Choosing moments to bound the energy of a 12-site piece of the triangular lattice in the Hubbard model

The sites, with one orbital each, lie on a triangular grid:

 1   2       3
   4   5   6   7
 8       9
  10  11  12

The 17 nearest-neighbour bonds are 1–2, 4–5–6–7, 10–11–12, 1–4, 2–4, 2–5, 3–6, 3–7, 4–8, 5–9, 6–9, 8–10, 9–11 and 9–12. The Hamiltonian is H = −t Σ hᵢⱼ + U Σ nᵢ↑nᵢ↓, where hᵢⱼ = Σσ (c†ᵢσ cⱼσ + h.c.) hops along a bond. Here t = 1 and U = 6, so energies are in units of t.

E₀ is the lowest energy of this finite lattice model with 12 electrons. Which of 11 families of constraints raise a lower bound on it most cheaply?

Bounds are rounded outwards (lower ones down, upper ones up). Unless stated otherwise, gaps and percentages come from the printed numbers.

The one-electron levels are −3.180, −2.299, −1.907, −1.155, −0.337, 0.342, 0.792, 1, 1.248, 1.567, 1.797 and 2.130, so 12 free electrons close a shell below a gap of 0.450, at a total of −17.07. With the interaction, the best determinant found, which breaks spin symmetry with |n↑ − n↓| up to 0.94, gives E₀ ≤ −4.287, and a Lanczos vector of spin 0 over 853,776 determinants gives E₀ ≤ −5.651. Their difference, 1.364, serves as the correlation energy.

A ground state makes the matrix ⟨A†B⟩ positive semidefinite for A, B in any list of operators, and has ⟨A†(Σnᵢ − 12)⟩ = 0, so the least ⟨H⟩ under these conditions is a lower bound. The first list has 1, cᵢσ, nᵢ, nᵢ↑nᵢ↓, cᵢ↑cᵢ↓, the spins Sᵢ and their adjoints. Averaging over spin rotations and the symmetry (3↔7) leaves 413 unknown moments, and the bound is −16.431. No state has the optimal moments found. They make site 9 empty, single and double with probabilities p₀ = 0.000, p₁ = 1.000 and p₂ = 0.000, for which Cauchy–Schwarz limits √(⟨h₅₉⟩² + ⟨h₆₉⟩² + ⟨h₉,₁₁⟩² + ⟨h₉,₁₂⟩²) to √(8p₁)(√p₀ + √p₂) = 0.00, yet they have √(0.860² + 0.855² + 0.717² + 1.211²) = 1.86.

At site 2 the equations of motion are
  [c₂↑, H] = −c₁↑ − c₄↑ − c₅↑ + 6n₂↓c₂↑,
  [n₂↓c₂↑, H] = 6n₂↓c₂↑ − (n₂↓c₁↑ − S⁻₂c₁↓ + c†₁↓c₂↑c₂↓) − (n₂↓c₄↑ − S⁻₂c₄↓ + c†₄↓c₂↑c₂↓) − (n₂↓c₅↑ − S⁻₂c₅↓ + c†₅↓c₂↑c₂↓).
They suggest some of these 11 candidates, each taken together with adjoints, spin-rotated images and i ↔ j:
- Hubbard operators: nᵢ↓cᵢ↑ on the 12 sites
- bond hops: c†ᵢσ cⱼσ′ on the 17 bonds
- bond pairs: cᵢσ cⱼσ′ on the 17 bonds
- spin-dressed electrons: Sᶻᵢcⱼ↑ + S⁻ᵢcⱼ↓ on the 17 bonds
- pair-dressed holes: c†ⱼ↓cᵢ↑cᵢ↓ on the 17 bonds
- exchange operators: Sᵢ·Sⱼ on the 17 bonds
- assisted hops: Σσ (nᵢ,−σ − ½)c†ᵢσ cⱼσ on the 17 bonds
- distant charge dressings: nᵢcₖ↑ on the 20 pairs i, k two bonds apart
- distant hops: c†ᵢσ cₖσ′ on the 20 pairs i, k two bonds apart
- two-site density matrices: ρ ⪰ 0 on the 17 bonds
- three-site density matrices: ρ ⪰ 0 on the 26 connected triples

Each round tries every candidate left. The table gives the share of the remaining gap that it closes, and in brackets the moments that it adds. Of those that close at least 2% and a third of the round's largest share, the best per added moment is kept. A row ends when its family is kept, and too large means over 3500 moments. We stop after five rounds. Figures for sets whose bounds aren't printed use unrounded values.

candidate | round 1 | round 2 | round 3 | round 4 | round 5
Hubbard operators | 77% (167) | 64% (120)
bond hops | 79% (862) | 65% (831) | 21% (831) | 6% (746) | 3% (604)
bond pairs | 57% (405) | 39% (374) | 3% (374) | 0% (341) | 1% (256)
spin-dressed electrons | 0% (752) | 27% (705) | 62% (960)
pair-dressed holes | 44% (704) | 9% (673) | 11% (955) | 7% (1604) | too large
exchange operators | 0% (399) | 8% (399) | 2% (399) | 0.4% (385) | <0.1% (276)
assisted hops | 56% (1577) | 35% (1530) | 10% (1512) | 0.1% (1485) | too large
distant charge dressings | 9% (943) | 4% (943) | 1% (1199) | too large | too large
distant hops | 7% (1076) | 17% (1076) | 1% (1040) | 8% (934) | too large
two-site density matrices | 42% (47)
three-site density matrices | 79% (1707) | 64% (1660) | 38% (1606) | 25% (1328)

round | added | moments | largest block | seconds for the kept set | E₀ ≥ | gap/correlation energy
1 | two-site density matrices | 460 | 22 | 0.3 | −11.919 | 460%
2 | Hubbard operators | 580 | 22 | 0.3 | −7.894 | 164%
3 | spin-dressed electrons | 1540 | 53 | 2.1 | −6.502 | 62%
4 | three-site density matrices | 2868 | 53 | 15 | −6.291 | 47%
5 | bond hops | 3472 | 53 | 21 | −6.272 | 46%

The spin-dressed electrons work together with the two-site density matrices: they raise the bound by under 0.001 in round 1, but by 1.694 in round 2. Once the Hubbard operators are in, the gain from bond hops falls from 4.104 to 0.467. Leaving one family out of the final set multiplies its gap by 1.00 (two-site density matrices), 1.48 (Hubbard operators), 1.53 (spin-dressed electrons), 1.29 (three-site density matrices) and 1.03 (bond hops).

Here are some uncertified moments of the optima found, beside the symmetry-averaged trial state's. Some spin correlations are left out.

moment | round 1 | round 2 | round 5 | trial state
⟨n₁⟩ | 1.002 | 1.011 | 0.994 | 0.980
⟨n₂⟩ | 0.998 | 0.989 | 1.006 | 1.010
⟨n₃⟩ | 1.004 | 0.997 | 0.993 | 0.973
⟨n₄⟩ | 0.995 | 0.987 | 1.016 | 1.026
⟨n₅⟩ | 0.996 | 1.009 | 0.993 | 1.001
⟨n₆⟩ | 0.997 | 1.001 | 0.982 | 0.989
⟨n₈⟩ | 1.005 | 1.008 | 1.019 | 1.018
⟨n₁↑n₁↓⟩ | 0.045 | 0.048 | 0.047 | 0.042
⟨n₂↑n₂↓⟩ | 0.045 | 0.059 | 0.070 | 0.069
⟨n₃↑n₃↓⟩ | 0.069 | 0.052 | 0.053 | 0.045
⟨n₄↑n₄↓⟩ | 0.050 | 0.074 | 0.090 | 0.087
⟨n₅↑n₅↓⟩ | 0.055 | 0.087 | 0.087 | 0.083
⟨n₆↑n₆↓⟩ | 0.066 | 0.078 | 0.081 | 0.079
⟨n₈↑n₈↓⟩ | 0.056 | 0.071 | 0.079 | 0.070
⟨h₁₂⟩ | 0.945 | 0.791 | 0.778 | 0.847
⟨h₁₄⟩ | 0.868 | 0.623 | 0.547 | 0.509
⟨h₂₄⟩ | 0.505 | 0.615 | 0.344 | 0.177
⟨h₂₅⟩ | 1.041 | 0.718 | 0.678 | 0.658
⟨h₃₆⟩ | 0.901 | 0.624 | 0.569 | 0.350
⟨h₃₇⟩ | 0.992 | 0.918 | 0.750 | 1.115
⟨h₄₅⟩ | 0.845 | 0.585 | 0.595 | 0.503
⟨S₁·S₂⟩ | – | – | −0.426 | −0.478
⟨S₁·S₄⟩ | – | – | −0.235 | −0.207
⟨S₂·S₄⟩ | – | – | 0.029 | 0.111
⟨S₂·S₅⟩ | – | – | −0.284 | −0.297
⟨S₃·S₆⟩ | – | – | −0.157 | −0.009
⟨S₃·S₇⟩ | – | – | −0.325 | −0.638

With the multipliers checked in interval arithmetic, the families kept give −6.272 ≤ E₀ ≤ −5.651. For other values of U, here is the bracket with the first list and Hubbard operators, and the share of it that one more family closes. Families that would need 1800 moments or more in the original model are left out.

U | −8 | −2 | 1 | 2 | 4 | 8 | 16
E₀ ≤ | −53.065 | −24.116 | −14.152 | −11.633 | −7.839 | −4.390 | −2.287
E₀ ≥ | −54.789 | −24.748 | −14.463 | −12.598 | −9.930 | −6.764 | −3.944
bond hops | 8% | 11% | 16% | 23% | 21% | 21% | 21%
bond pairs | 0% | 0% | 0.1% | 4% | 4% | 6% | 7%
spin-dressed electrons | 20% | 38% | 70% | 68% | 63% | 69% | 76%
pair-dressed holes | 25% | 23% | 12% | 12% | 10% | 9% | 6%
exchange operators | 0% | 0% | 0% | 0% | 0% | 0% | 0%
distant charge dressings | 4% | 10% | 9% | 4% | 2% | 1% | 0.1%
distant hops | 0% | 0% | 0% | 0% | 0% | 0% | 0%
two-site density matrices | 8% | 3% | 4% | 9% | 7% | 9% | 11%